Weighted clusters for the SU(4) Heisenberg model on a bond-depleted ruby lattice, J = (1, 0.5)

SU(4) spins, each with four colours, sit on an infinite ruby lattice with 1/4 of its bonds removed. Its 2D cell has six sites (A1 to A3, B1 to B3), and B1(1,−1) is B1 shifted by (1,−1) cells. Each cell's nine bonds form two symmetry classes:
class 1, J₁ = 1: A1–A2, A1–A3, A2–A3 (making triangles)
class 2, J₂ = 0.5: A1–B1, A1–B2, A2–B1(1,−1), A2–B3, A3–B2(1,0), A3–B3(0,1) (making hexagons)
H = Σ J Pᵢⱼ counts each bond once. Pᵢⱼ swaps two sites' colours. Bound the ground-state energy per site, e.

Bounds are rounded outwards (lower ones down, upper ones up), and a tiny safety margin can shift even round values. Unless stated otherwise, gaps and percentages come from the printed numbers.

Let p₁, p₂ be the means of ⟨P⟩ over each class. Then e = 0.5 p₁ + 0.5 p₂. The contents of Young diagrams with at most four rows show 2p₁ + 2p₂ ≥ −3 on a four-arm star (A1, A2, A3, B1, B2). Multiplying by 0.25 gives e ≥ −0.7500.

Any state bounds e from above. These repeat a unit along the given cell vectors, perhaps with commuting or disjoint gates on top, so that interval arithmetic can evaluate them on the infinite lattice.
optimized unit | repeated by | e ≤
six unentangled spins | (1,0) (0,1) | 10⁻⁶
one 8-site, one 7-site, one 5-site and one 4-site cluster | (2,0) (0,2) | −0.5660
one 8-site, one 7-site, one 5-site and one 4-site cluster joined by nine 2-site gates | (2,0) (0,2) | −0.5922

For Anderson's cluster bound, spread one cell's total couplings, 3 for p₁ and 3 for p₂, over the matching terms in a cluster, to make an operator W. Averaged over its symmetry copies, ⟨W⟩ = 6e in the ground state, so e ≥ λ/6 for its lowest eigenvalue λ. The weights can be tuned, and other terms added with weights that cancel over equivalent places, since neither changes that average. These are five of 38 clusters tried with tuned weights, each the best trade-off of bound and simplicity in its size range, except IV, picked as a weaker contrast:
I, A1 with its four neighbours: A1, A2, A3, B1, B2
II, A1 with its four neighbours and two further sites: A1, A2, A3, B1, B2, B3, B3(0,1)
III, a class-2 bond with its four neighbours and two further sites: A1, B1, A3, A2, A2(−1,1), B2, B3(0,1), B2(1,0)
IV, A1 with two of its four neighbours and five further sites: A1, B1, B2, A3(−1,0), A2(−1,1), B3(−1,1), A2(−1,0), A3(−1,1)
V, a class-2 bond with its four neighbours and four further sites: A1, B1, A3, A2, A2(−1,1), B2, B3(0,1), A3(−1,0), B3(−1,1), B2(1,0)

The table has certified lower bounds on e, with the number of free weights in brackets. The gap is from a row's best bound to the best trial state's energy, relative to 0.8422, that state's depth below the infinite-temperature energy 0.25.
cluster | sites | bonds by class | equal weights | tuned weights | added pair terms | added three-site terms | gap | seconds
I | 5 | 3+2 | −0.8020 | −0.7501 (1) | none free | none free | 19% | 0.1
II | 7 | 3+4 | −0.6983 | −0.6856 (2) | −0.6853 (4) | −0.6824 (8) | 11% | 0.3
III | 8 | 3+5 | −0.7414 | −0.6653 (6) | −0.6607 (14) | −0.6587 (34) | 7.9% | 0.7
IV | 8 | 2+6 | −0.8799 | −0.8578 (2) | −0.8456 (5) | −0.8426 (11) | 30% | 0.4
V | 10 | 3+8 | −0.7864 | −0.6639 (9) | −0.6574 (26) | not run | 7.7% | 5
On V, tuned weights close 63% of the gap from −0.7864 and added pair terms 3.3%. The 7 sites of II beat the 8 of IV by 0.1602.

Number the sites of III from 1 to 8. Each row's terms share its weight evenly.
for | terms | equal weight | mean in a ground state of that W | tuned weight
p₁ | 1–3 | 1 | −0.573 | 2.1
p₁ | 1–4 | 1 | −0.843 | 0.45
p₁ | 3–4 | 1 | −0.927 | 0.45
p₂ | 1–2 | 0.6 | −0.454 | 0.75
p₂ | 1–6 | 0.6 | −0.714 | 0.75
p₂ | 2–5 | 0.6 | −0.954 | 0
p₂ | 3–7 | 0.6 | −0.694 | 0.75
p₂ | 3–8 | 0.6 | −0.694 | 0.75
Equal weights let p₂ be −0.954 on 2–5 but −0.454 on the equivalent 1–2. Tuning gives these two terms the weights 0 and 0.75, and both means become −0.610 in a mixture of the tuned W's lowest states. For the Young diagrams [2,2,2,2], [3,2,2,1], [3,3,1,1], [4,2,1,1], [5,1,1,1], W's lowest levels are −3.9914, −3.9914, −3.9914, −3.9914, −3.9509, and no other sector goes below the least of them. With these rounded weights, interval Cholesky factorization proves W ≥ −3.9915, so e ≥ −0.6653.

That optimum still tells apart operators that the lattice makes equivalent. Added terms equalize the sets (a) and (b) in turn, each the best of up to four tried, using six of the eight further free weights.
set | added terms | mean just before its turn | weight
(a) | P on 1–7 | 0.179 | 0.087
(a) | P on 2–3 | 0.179 | 0.087
(a) | P on 4–6 | 0.004 | −0.087
(a) | P on 4–8 | 0.004 | −0.087
(b) | P on 1–8 | 0.137 | 0.087
(b) | P on 2–4 | −0.116 | −0.087
(b) | P on 3–6 | 0.137 | 0.087
(b) | P on 4–7 | −0.116 | −0.087
The eight earlier weights are now 1.547, 0.726, 0.727, 0.75, 0.75, 0, 0.75, 0.75. With this rounding, W ≥ −3.9641, so e ≥ −0.6607, a gain of 0.0046. With unrounded weights, the two steps bring 28% and 72% of the gain.

The best lower bound is the table's entry for V with added pair terms, whose certificate isn't printed. So −0.6574 ≤ e ≤ −0.5922, which is 0.5922 to 0.6574 below the unentangled state's 0.
uncertified mean | optimum of cluster V | best trial state | difference × coefficient in e
p₁ | −0.8064 | −0.9308 | −0.0622
p₂ | −0.5082 | −0.2538 | 0.1272
The last column adds up to 0.0650, which differs from cluster V's gap of 0.0652 owing to rounding.

Retuning cluster III, without added terms, at other values of J₂ gives these bounds, beside its uncertified means:
J₂ | e ≥ | p₁ | p₂
−0.1 | −0.5391 | −0.99 | 0.45
0.1 | −0.5263 | −1.00 | −0.28
0.3 | −0.5867 | −0.98 | −0.33
0.7 | −0.7999 | −0.58 | −0.73
0.9 | −0.9552 | −0.44 | −0.82
1.3 | −1.3013 | −0.26 | −0.90
Used as a trial state at another J₂, the original ground state has energy e + (p₂)(J₂ − 0.5), which can't be below that row's bound. Since e ≤ −0.5922, J₂ = 1.3 gives p₂ ≥ (−1.3013 + 0.5922)/0.8 ≥ −0.887 and J₂ = 0.1 gives p₂ ≤ (−0.5263 + 0.5922)/(−0.4) ≤ −0.164.